Concavity in a coupling for a lattice exciton on a graph of six sites and twelve bonds

The bonds ⟨ij⟩ are 1–2, 1–3, 1–4, 2–3, 2–4, 2–5, 2–6, 3–4, 3–5, 3–6, 4–5, 4–6. An electron hops with amplitude −t and a hole with −t′. They have energy U on the same site and V on bonded sites. Bound the lowest eigenvalue E(U) over the whole range given, and at its midpoint the ground-state mean O of dH/dU, which is the projector on sharing a site.
  (a) t = 1; t′ = 3 on 2–3, 2–4, 3–4 and 1 elsewhere; V = −1; −7 ≤ U ≤ −1
  (b) t = 2; t′ = 3; V = 0; −5 ≤ U ≤ −1
  (c) t = 1; t′ = 2; V = −2; −4 ≤ U ≤ 0

Bounds are rounded outwards (lower ones down, upper ones up). Percentages come from the rounded numbers as printed.

(a) Let ψ depend on the particles' sites, in the order named. No off-diagonal element is positive, so by Perron–Frobenius some ground state is nonnegative and has every symmetry. Up to the site permutations (1 5 6), (1 5), (2 3) and (2 4), the amplitudes (with their weights) are ψ₁ on [1,1] (3), ψ₂ on [1,2] (9), ψ₃ on [1,5] (6), ψ₄ on [2,1] (9), ψ₅ on [2,2] (3), ψ₆ on [2,3] (6). The weight w counts the configurations that share an amplitude. H is symmetric for the squared norm Σ wψ², and ⟨H⟩ = Σ wψ(Hψ)/Σ wψ². On the amplitudes, H acts as
  (Hψ)₁ = Uψ₁ − 3ψ₂ − 3ψ₄
  (Hψ)₂ = −ψ₁ − 7ψ₂ − 2ψ₃ − ψ₅ − 2ψ₆
  (Hψ)₃ = −3ψ₂ − 3ψ₄
  (Hψ)₄ = −ψ₁ − 2ψ₃ − 3ψ₄ − ψ₅ − 2ψ₆
  (Hψ)₅ = −3ψ₂ − 3ψ₄ + Uψ₅ − 8ψ₆
  (Hψ)₆ = −3ψ₂ − 3ψ₄ − 4ψ₅ − 5ψ₆

For any positive ψ, the lowest level is a weighted average of the entry-by-entry ratios Hψ/ψ, as the overlap of ψ with that nonnegative ground state shows. So the least ratio is a lower bound (Barta). Barta's bound at the two ends:
  at U = −7, ψ = (10, 14, 5, 9, 35, 23) gives Hψ = (−139, −199, −69, −128, −498, −324) and E ≥ −498/35 ≥ −14.23
  at U = −1, ψ = (14, 33, 13, 19, 46, 46) gives Hψ = (−170, −409, −156, −235, −570, −570) and E ≥ −409/33 ≥ −12.40
A minimum of linear functions is concave, so in between E lies above the chord through these bounds: E ≥ −12.095 + 0.305U.

The trial state (4, 8, 3, 5, 15, 12) gives
  E ≤ [−468 − 7560 − 702 − 2880 − 6075 − 11448 + (48 + 675)U]/(48 + 576 + 54 + 225 + 675 + 864) = (−29133 + 723U)/2442,
so −13.315 ≤ E(−4) ≤ −13.11. The midpoint's ground state is a trial state at both ends, so E(midpoint ± s) ≤ E(midpoint) ± sO. Thus (−12.4 + 13.11)/3 ≤ O ≤ (−13.11 + 14.23)/3, or 0.236 ≤ O ≤ 0.374. Numerically (uncertified) E(−4) ≈ −13.117 and O ≈ 0.293, so the range is 47% of |O|.

(b) Now
  (Hψ)₁ = Uψ₁ − 9ψ₂ − 6ψ₄
  (Hψ)₂ = −3ψ₁ − 6ψ₂ − 6ψ₃ − 2ψ₅ − 4ψ₆
  (Hψ)₃ = −9ψ₂ − 6ψ₄
  (Hψ)₄ = −2ψ₁ − 4ψ₃ − 4ψ₄ − 3ψ₅ − 6ψ₆
  (Hψ)₅ = −6ψ₂ − 9ψ₄ + Uψ₅ − 10ψ₆
  (Hψ)₆ = −6ψ₂ − 9ψ₄ − 5ψ₅ − 5ψ₆

Barta's bound at the two ends:
  at U = −5, ψ = (30, 34, 24, 34, 58, 47) gives Hψ = (−660, −742, −510, −748, −1270, −1035) and E ≥ −1035/47 ≥ −22.03
  at U = −1, ψ = (27, 36, 26, 36, 52, 50) gives Hψ = (−567, −757, −540, −758, −1092, −1050) and E ≥ −379/18 ≥ −21.06
The chord gives E ≥ −20.8175 + 0.2425U.

The trial state (6, 7, 5, 7, 11, 10) gives
  E ≤ [−1890 − 9576 − 3150 − 9639 − 6765 − 12600 + (108 + 363)U]/(108 + 441 + 150 + 441 + 363 + 600) = (−43620 + 471U)/2103,
so −21.545 ≤ E(−3) ≤ −21.41. The ends then give (−21.06 + 21.41)/2 ≤ O ≤ (−21.41 + 22.03)/2, or 0.175 ≤ O ≤ 0.310. Numerically E(−3) ≈ −21.420 and O ≈ 0.224, so the range is 60% of |O|.

(c) Now
  (Hψ)₁ = Uψ₁ − 6ψ₂ − 3ψ₄
  (Hψ)₂ = −2ψ₁ − 6ψ₂ − 4ψ₃ − ψ₅ − 2ψ₆
  (Hψ)₃ = −6ψ₂ − 3ψ₄
  (Hψ)₄ = −ψ₁ − 2ψ₃ − 4ψ₄ − 2ψ₅ − 4ψ₆
  (Hψ)₅ = −3ψ₂ − 6ψ₄ + Uψ₅ − 6ψ₆
  (Hψ)₆ = −3ψ₂ − 6ψ₄ − 3ψ₅ − 5ψ₆

Barta's bound at the two ends:
  at U = −4, ψ = (29, 34, 21, 35, 56, 49) gives Hψ = (−425, −500, −309, −519, −830, −725) and E ≥ −519/35 ≥ −14.83
  at U = 0, ψ = (24, 37, 24, 38, 47, 53) gives Hψ = (−336, −519, −336, −530, −657, −745) and E ≥ −745/53 ≥ −14.06
The chord gives E ≥ −14.06 + 0.1925U.

The trial state (7, 10, 6, 10, 14, 14) gives
  E ≤ [−1890 − 12600 − 3240 − 12870 − 7308 − 16968 + (147 + 588)U]/(147 + 900 + 216 + 900 + 588 + 1176) = (−54876 + 735U)/3927,
so −14.445 ≤ E(−2) ≤ −14.34. The ends then give (−14.06 + 14.34)/2 ≤ O ≤ (−14.34 + 14.83)/2, or 0.140 ≤ O ≤ 0.245. Numerically E(−2) ≈ −14.352 and O ≈ 0.191, so the range is 55% of |O|.